Band bottom of a rectangular array of quantum dots with plane group p2mg

A particle in the infinite continuum has H = −∇²/(4π²) + V. The cell is spanned by perpendicular vectors of lengths 1 and 0.8. With centres in fractional coordinates, V = −1.5 in discs of radius 0.11 centred at (1/4, 1/4) and (3/4, 3/4); V = −3 in discs of radius 0.09 centred at (0, 1/2) and (1/2, 1/2); and V = 0 elsewhere. Bound its least energy E₀.

Bounds are rounded outwards (lower ones down, upper ones up), and each term in a sum's upper bound is rounded up. Percentage widths come from the printed numbers.

The discs fill f = 2×π×0.11²/0.8 ≈ 0.0950332 and 2×π×0.09²/0.8 ≈ 0.0636173 of the cell. So ⟨V⟩ ≈ −0.333402, its variance is σ² ≈ 0.6752, and −3 ≤ E₀ ≤ −0.333. Wave vectors are listed in the reciprocal basis, so exp(2πi G·r) is periodic for integers G = (h, j), and |G|² = h² + 1.5625j². The ground state is periodic, and every wave but the constant has kinetic energy t = |G|² ≥ 1. Temple's bound fails, since 1 − 3 doesn't exceed ⟨V⟩. Capping all those t at 1 lowers H to 1 + V minus the projector on the constant. So E is a lower bound if 1 + V − E is positive, with harmonic mean at least 1. At E = −2.096 that mean is 1/(0.0950332/1.596 + 0.0636173/0.096 + 0.8413495/3.096) ≈ 1.0061.

The Fourier coefficients are V(G) = Σ V f F S, where F = 2J₁(x)/x at x = 2π|G| × radius, and S is the mean of exp(−2πi G·r) over the centres. Let w sum |V(G)|² over a set of equivalent G, so that by Parseval the w total σ². Among the first shells, it vanishes for (1, 0), (1, 2) and (3, 0). Off the constant, H ≥ t − 3, so by the Schur complement any E below −2 with Σ w/(t − 3 − E) ≤ ⟨V⟩ − E is a lower bound. Try E = −2.001, with F and w calculated from unrounded values:

G | count | t | x | F | S | w | w/(t − 0.999) ≤
(0, 1) | 2 | 1.5625 | 0.86, 0.71 | 0.910, 0.939 | 0, −1 | 0.06421 | 0.1140
(1, 1) | 4 | 2.5625 | 1.11, 0.91 | 0.855, 0.901 | −1, 0 | 0.05936 | 0.0380
(2, 0) | 2 | 4 | 1.38, 1.13 | 0.779, 0.848 | −1, 1 | 0.00516 | 0.0018
(2, 1) | 4 | 5.5625 | 1.63, 1.33 | 0.703, 0.794 | 0, −1 | 0.09175 | 0.0202
(0, 2) | 2 | 6.25 | 1.73, 1.41 | 0.670, 0.770 | −1, 1 | 0.00529 | 0.0011

The remaining 0.449, or 66% of σ², has t ≥ 10.25 and adds at most 0.0486. The total, 0.2237, is under ⟨V⟩ − E ≥ 1.6675, so E₀ ≥ −2.001, which beats −2.096.

Now keep all waves below t = Λ, and write [g] for a function's matrix in them. Schur's bound subtracts ([V²] − [V]²)/(Λ − 3 − E) from [V]. Capping the kinetic energy at Λ replaces [V] by [1/(Λ + V − E)]⁻¹ − Λ + E, since a positive g is at least [1/g]⁻¹. Either way, E is a lower bound if t plus that matrix has no eigenvalue below E.

waves | Λ | Ritz (upper) | Schur | capped | width/(⟨V⟩ − E₀) | time
1 | 1 | −0.33 | −2.34 | −2.10 | 1249% | 3 ms
9 | 4 | −0.39 | −0.87 | −0.75 | 254% | 3 ms
23 | 10.25 | −0.427 | −0.532 | −0.514 | 61% | 4 ms
71 | 29 | −0.4724 | −0.4823 | −0.4817 | 6.6% | 10 ms
199 | 80.6 | −0.4743 | −0.4767 | −0.4767 | 1.7% | 42 ms
603 | 239 | −0.47508 | −0.47549 | −0.47549 | 0.29% | 0.5 s

So −0.47549 ≤ E₀ ≤ −0.47508. The table's percentages take ⟨V⟩ − E₀ as 0.141678. From 71 waves on, the width falls about as Λ^−1.5. The Ritz state has kinetic energy 0.18, and 12% and 16% of its weight in the two sets of discs, which fill 9.5% and 6.4%.

Second-order perturbation theory has Σw/t ≈ 0.0411 + 0.0232 + 0.0013 + 0.0165 + 0.0008, plus at most 0.0439. Its energy, in [−0.461, −0.416], is provably too high.

At other strengths:

V scaled by | ⟨V⟩ | capped, one wave | E₀ from 199 waves
−1 | 0.333 | 0.108 | [0.2473, 0.2481]
0.25 | −0.083 | −0.162 | [−0.0907, −0.0905]
1 | −0.333 | −2.096 | [−0.4767, −0.4743]
4 | −1.334 | −11.070 | [−4.932, −4.849]